Bosons with density-assisted hopping on the ABB chain at filling 1

Each site of the infinite ABB chain (the pattern A, B, B repeats) holds any number of bosons, n = b†b. An A site (1/3 of all) has 2 AB bonds, and a B site has 1 AB bond and 1 BB bond.
H = −Σ_AB K_ij − Σ_BB K_ij + Σ u_i, with K_ij = b_i†b_j + ½b_i†(n_i + n_j)b_j + h.c. and u = 5n(n − 1), to which B sites add −4n.
Bound e, the lowest energy per site at mean density ⟨n⟩ = 1.

Bounds and percentage ranges are rounded outwards (lower ends down, upper ends up). Gaps and other percentages come from the printed numbers.

Anderson's bound writes H as a sum of overlapping cluster Hamiltonians h, each at least its lowest level. A chemical potential handles the density: replacing u by v = u + n shifts e by 1. Each h conserves N = Σ n, so small N can be diagonalized (levels at or near the minimum are rounded down, to certified floors). For the tail of large N, h is bounded by a sum of one-site floors, since K_ij ≤ κ_i + κ_j with κ = ½n + n².
An AB bond, from A to B, has h = −K₁₂ + ½v₁ + ½v₂. On |0, 2⟩, |1, 1⟩, |2, 0⟩ it is [2, −(3/2)√2, 0; −(3/2)√2, −1, −(3/2)√2; 0, −(3/2)√2, 6]. For N = 0…3 the lowest levels are 0, −1.914, −2.523, −1.5. For whole n the floor is 1.5n² − 2.5n ≥ 2n − 3 on A and 1.5n² − 4.5n ≥ 2n − 7 on B, so h ≥ 2N − 10, which is at least −2 from N = 4 on.
A BB bond has h = −K₁₂ + ½(v₁ + v₂). On |1, 1⟩, |2, 0⟩ (symmetrized) it is [−3, −3; −3, 2]. For N = 0…4 the lowest levels are 0, −2.5, −4.4052, −4.31, −2.861. For whole n the floor is 1.5n² − 4.5n ≥ 3n − 9 on each end, so h ≥ 3N − 18, which is at least −3 from N = 5 on.
So e ≥ −1 + 2/3 × (−2.523) + 1/3 × (−4.4052) ≥ −4.151.

For the star of bonds around an A site, let h be 0.82u + 0.43n at the centre, plus the mean of 0.38u + 1.6n − 1.24K over its 2 AB neighbours. For N = 0…8 the lowest levels are 0, −0.663, −1.091, −1.2099, −0.626, 0.45, 2.049, 4.155, 6.764. For whole n the floor is 2.86n² − 4.29n ≥ 1.8n − 3.23 on the centre and 0.33n² − 1.22n ≥ 1.8n − 6.85 on each of 2 tips, so h ≥ 1.8N − 16.93, which is at least −0.73 from N = 9 on.
For the star of bonds around a B site, let h be 0.55u + 0.27n at the centre, plus 0.09u + 0.505n − 0.38K for its AB neighbour, plus 0.26u + 0.37n − 0.5K for its BB neighbour. For N = 0…5 the lowest levels are 0, −2.153, −3.1764, −3.173, −2.916, −2.33, and none is below −1.414 from there to N = 8. For whole n the floor is 1.87n² − 5.12n ≥ 0.45n − 3.7 on the centre, 0.07n² − 0.135n ≥ 0.45n − 1.22 on one tip and 0.8n² − 2.22n ≥ 0.45n − 2.14 on one tip, so h ≥ 0.45N − 7.06, which is at least −3.01 from N = 9 on.
The stars add up to H with u replaced by u + 1.44n, so e ≥ −1.44 + 1/3 × (−1.2099) + 2/3 × (−3.1764) ≥ −3.961.

Trial states bound e from above. The best Gutzwiller product of one-site states that was found has probabilities P(0), P(1), … ≈ 0.369, 0.554, 0.074, 0.003, <0.001, … with |⟨b⟩| = 0.77 on A, and 0.084, 0.703, 0.198, 0.014, 0.001, <0.001, … with |⟨b⟩| = 0.87 on B. From its unrounded amplitudes, on-site energy −1.1447 and hopping −2.3815 give e ≤ −3.526. Products of clusters of 2 sites, holding 1/2 of the AB bonds and 1/2 of the BB bonds, give −3.598. Matrix-product states of bond dimension 2, 4, 8 and 12 give −3.685, −3.746, −3.753 and −3.754.

In the table, a cluster's bonds first have equal weights within a class, each with its share of its ends. Then each u, n and bond gets its own weight. The chemical potential is optimized for every entry. Sectors up to the listed N are certified one by one, on symmetric states, which hold the lowest level by Perron–Frobenius. An asterisk means that the tail's floor is reached, so a higher N could do better. Gaps from the reweighted bounds to −3.754 are relative to T = 2.24, the size of the hopping energy in the matrix-product state.
clusters | sites | N ≤ | states in the largest sector | e ≥ (equal) | e ≥ (reweighted) | gap | seconds
bonds | 2, 2 | 24 | 25 | −4.151 | −4.109 | 16% | 0.3
stars | 3, 3 | 8 | 45 | −3.984 | −3.959* | 9.2% | 0.3
4 consecutive sites | 4, 4 | 13 | 560 | −3.891 | −3.853 | 4.4% | 2
5 consecutive sites | 5, 5 | 13 | 2380 | −3.857 | −3.823 | 3.1% | 2
6 consecutive sites | 6, 6 | 23 | 98280 | −3.846 | −3.808 | 2.4% | 130

For the 6 consecutive sites, leaving the weights of n, of u or of the bonds unoptimized gives −3.809, −3.843 or −3.838. With all weights free, also making equivalent sites agree on every P(n) up to n = 4 adds nothing visible. Thus −3.808 ≤ e ≤ −3.754, and the Gutzwiller bound is too high by 10% to 13% of T.

With the hopping scaled by s, using reweighted 5 consecutive sites:
s | e ≥ | Gutzwiller e ≤ | its largest |⟨b⟩|
1/4 | −2.732 (limited by the tail) | −2.666 | 0
1/2 | −2.936 | −2.681 | 0.43
3/4 | −3.304 | −2.998 | 0.74
5/4 | −4.445 | −4.171 | 0.94
As e is concave in s, the true hopping energy at s = 1 is at least (−4.445 + 3.754)/0.25 = −2.764 and at most (−3.754 + 3.304)/0.25 = −1.8.